Moments of a positive wave function for a sextic potential in two dimensions

(a) A particle in two dimensions has H = −∇² + V with V = r⁶/4 + r⁴/2 − 4r² (ħ²/2m = 1). E₀ is its lowest energy. Enclose E₀ by the method of Handy and Bessis, with no trial state.
(b) As in (a), with V = 4r⁶ + 2r⁴ − 4r².

Bounds are rounded outwards (lower ones down, upper ones up). Gaps and percentages come from the rounded numbers as printed.

(a) The ground state has no node, so work among radial states. Here ∇²ψ = ψ″ + ψ′/r, with weight r.

The lowest eigenfunction ψ is positive, so μₙ = (r²ⁿ e^(−r⁴/8 − r²/4), ψ) are moments of a positive measure; set μ₀ = 1. Moving H onto the test function gives Eμₙ = (H(r²ⁿ e^(−r⁴/8 − r²/4)), ψ), which fixes each next moment.

Eμ₀ = μ₀ − 9μ₁/4 gives μ₁ = (4 − 4E)/9. Now μ₁ ≥ 0, that is E ≤ 1.

Eμ₁ = −4μ₀ + 3μ₁ − μ₂/4 gives μ₂ = (16E² − 64E − 96)/9. By Cauchy–Schwarz, μ₀μ₂ − μ₁² ≥ 0, that is 8E² − 34E − 55 ≥ 0. Its real zeros are near −1.25000 and 5.50. It is negative on [−1.249, 1], so E₀ < −1.249.

Eμ₂ = −16μ₁ + 5μ₂ + 7μ₃/4 gives μ₃ = (64E³ − 576E² + 640E + 2176)/63. By Cauchy–Schwarz, μ₁μ₃ − μ₂² ≥ 0, that is −8E⁴ + 66E³ − 47E² − 360E − 218 ≥ 0. Its real zeros are near −1.315699, −0.781, 4.70 and 5.65. It is negative for E ≤ −1.3157, so E₀ > −1.3157.

Eμ₃ = −36μ₂ + 7μ₃ + 15μ₄/4 gives μ₄ = (256E⁴ − 4096E³ + 34816E² − 73728E − 157696)/945. By Cauchy–Schwarz, μ₂μ₄ − μ₃² ≥ 0, that is −8E⁶ + 130E⁵ − 157E⁴ − 3472E³ + 5720E² + 19144E + 8532 ≥ 0. Its real zeros are near −4.40, −1.303024, −0.580, 4.68, 5.59 and 12.3. It is negative on [−1.303, −1.249], so E₀ < −1.303.

So −1.3157 ≤ E₀ ≤ −1.3030, a gap of 0.45% of the zero-point energy (2.82). Numerically (uncertified) E₀ ≈ −1.30610. On the same scale the lower bound misses it by 0.34%, and the upper bounds 1.0000, −1.2490 and −1.3030 by 82%, 2.0% and 0.11%.

(b) The lowest eigenfunction ψ is positive, so μₙ = (r²ⁿ e^(−r⁴/2 − r²/4), ψ) are moments of a positive measure; set μ₀ = 1. Moving H onto the test function gives Eμₙ = (H(r²ⁿ e^(−r⁴/2 − r²/4)), ψ), which fixes each next moment.

Eμ₀ = μ₀ + 15μ₁/4 gives μ₁ = (4E − 4)/15. Now μ₁ ≥ 0, that is E ≥ 1.

Eμ₁ = −4μ₀ + 3μ₁ + 47μ₂/4 gives μ₂ = (16E² − 64E + 288)/705. By Cauchy–Schwarz, μ₀μ₂ − μ₁² ≥ 0, that is −32E² + 34E + 223 ≥ 0. Its real zeros are near −2.16 and 3.2240. It is negative for E ≥ 3.23, so E₀ < 3.23.

Eμ₂ = −16μ₁ + 5μ₂ + 79μ₃/4 gives μ₃ = (64E³ − 576E² + 14464E − 17792)/55695. By Cauchy–Schwarz, μ₁μ₃ − μ₂² ≥ 0, that is −32E⁴ + 162E³ + 6937E² − 12312E − 12530 ≥ 0. Its real zeros are near −13.3, −0.726, 2.4423 and 16.6. It is negative on [1, 2.44], so E₀ > 2.44.

So 2.44 ≤ E₀ ≤ 3.23, a gap of 21% of the zero-point energy (3.69). Numerically (uncertified) E₀ ≈ 2.659. On the same scale the lower bounds 1.00 and 2.44 miss it by 45% and 5.9%, and the upper by 15%.